Lowest level of an undecomino with hard, attractive and free walls

A · · · ·
B · · · ·
C D E F ·
G H I J K

In the union of these 11 unit squares, a particle has the energy ∫|∇ψ|² + ∮αψ², so that ∂ψ/∂n + αψ = 0 on the boundary. Here α = 0 (free, or Neumann) along the right of F; α = −2 along the left of ABCG, the bottom of GHIJK and the top of DEF; and α = ∞ (hard, ψ = 0) on every other wall. Bound the lowest eigenvalue λ, in the continuum, and decide its sign. Where is the coarse lower bound's slack?

Bounds are rounded outwards (lower ones down, upper ones up). Gaps come from the printed numbers.

Along a straight run of squares, the energy per unit probability is at least the lowest level of an interval with the same length and end coefficients.

direction | runs | length | α at the ends | level ≥
along x | A, B | 1 | −2, ∞ | −3.6673
along x | CDEF | 4 | −2, 0 | −4.0001
along x | GHIJK | 5 | −2, ∞ | −4.0000
along y | ABCG | 4 | −2, ∞ | −4.0000
along y | DH, EI, FJ | 2 | −2, −2 | −4.2657
along y | K | 1 | −2, ∞ | −3.6673

No square's two runs are cheaper than D's, so slicing gives λ ≥ −8.2658.

From above, try a piecewise bilinear ψ with these corner values:

 0  0  ·  ·  ·  ·
 0  0  ·  ·  ·  ·
 0  0  0  0  0  ·
 2  0  0  0  0  0
17  2  0  0  0  0

Summed over A to K, ∫|∇ψ|² = (0 + 0 + 16 + 0 + 0 + 0 + 1036 + 16 + 0 + 0 + 0)/6 = 178 and ∫ψ² = (0 + 0 + 16 + 0 + 0 + 0 + 1468 + 16 + 0 + 0 + 0)/36 = 125/3. The integral of ψ² is 662/3 where α = −2. So λ ≤ −158/25 ≤ −6.320.

Hersch's method gives each shared edge its own number p, and adds p∫ψ² over that edge to the energy on one side and −p∫ψ² on the other, which changes nothing in total. Each square then separates into intervals with these Robin coefficients at their ends (α at walls), and λ is at least the lowest square's level. The table gives each interval's two coefficients and its ground state, with rounded constants and coordinates measured within the square, and adds up the exact levels, each rounded down.

square | x ends: ground state | y ends: ground state | level ≥
A | (−2, ∞): sinh(1.92(1−x)) | (−2.147, ∞): sinh(2.08(1−y)) | −3.6673 − 4.3313 = −7.9986
B | (−2, ∞): sinh(1.92(1−x)) | (−2.082, 2.147): sinh(2.08(1−y) + 2.1) | −3.6673 − 4.3306 = −7.9979
C | (−2, 1.443): cosh(2.01(1−x) + 0.90) | (−1.99, 2.082): sinh(1.99(1−y) + 1.9) | −4.0475 − 3.9533 = −8.0008
D | (−1.443, 1.687): sinh(1.43(1−x) + 1.2) | (−2.094, −2): cosh(2.44(1−y) − 1.2) | −2.0432 − 5.9570 = −8.0002
E | (−1.687, 1.699): sinh(1.69(1−x) + 2.8) | (−1.616, −2): cosh(2.27y − 0.89) | −2.8446 − 5.1550 = −7.9996
F | (−1.699, 0): cosh(1.80(1−x)) | (−1.214, −2): cosh(2.19y − 0.63) | −3.2234 − 4.7753 = −7.9987
G | (−2, 2.001): sinh(2.00(1−x) + 4.1) | (−2, 1.99): cosh(2.00(1−y) + 3.0) | −4.0000 − 4.0008 = −8.0008
H | (−2.001, 1.992): cosh(2.00(1−x) + 3.0) | (−2, 2.094): sinh(2.00(1−y) + 1.9) | −4.0047 − 3.9932 = −7.9979
I | (−1.992, 1.985): cosh(1.99(1−x) + 3.2) | (−2, 1.616): cosh(2.01(1−y) + 1.1) | −3.9686 − 4.0314 = −8.0000
J | (−1.985, 2.147): sinh(1.98(1−x) + 1.6) | (−2, 1.214): cosh(2.02(1−y) + 0.70) | −3.9283 − 4.0710 = −7.9993
K | (−2.147, ∞): sinh(2.08(1−x)) | (−2, ∞): sinh(1.92(1−y)) | −4.3313 − 3.6673 = −7.9986

Hence λ ≥ −8.0008, set by C and G. Subdividing tightens this. Each row below uses the optimal p on its grid for the lower bound, and Rayleigh–Ritz with piecewise biquadratic functions for the upper one. The best trial state's kinetic energy is 8.00. Graded parts grow as 1:3:5:… from both ends.

parts per side | numbers p | functions | lower | upper | gap/kinetic energy | time
1 | 13 | 51 | −8.0007 | −7.8779 | 1.5% | 6 ms
2 equal | 70 | 191 | −8.0003 | −7.9898 | 0.13% | 10 ms
4 graded | 316 | 735 | −8.0002 | −7.9979 | 0.029% | 30 ms
8 graded | 1336 | 2879 | −8.00005 | −7.99983 | 0.0028% | 90 ms
16 graded | 5488 | 11391 | −8.000022 | −7.999983 | 0.00049% | 0.4 s

The attraction pulls λ below zero, which the bilinear trial state is the first to prove.

With undivided squares, the best p makes all 11 levels equal, and their Lagrange multipliers act as probabilities. On the best trial state the 11 inequalities have a total slack of −7.999983 − (−8.0007) ≈ 0.00072. The shares, uncertified, are:

square | multiplier | trial probability | slack
G | 96.3% | 96.4% | 1.7%
H | 1.8% | 1.8% | 0.8%
C | 1.8% | 1.8% | 23.2%
D | 0.1% | <0.1% | 67.8%
B | <0.1% | <0.1% | 5.8%
E | <0.1% | <0.1% | 0.6%
the other five together | <0.1% | <0.1% | 0.1%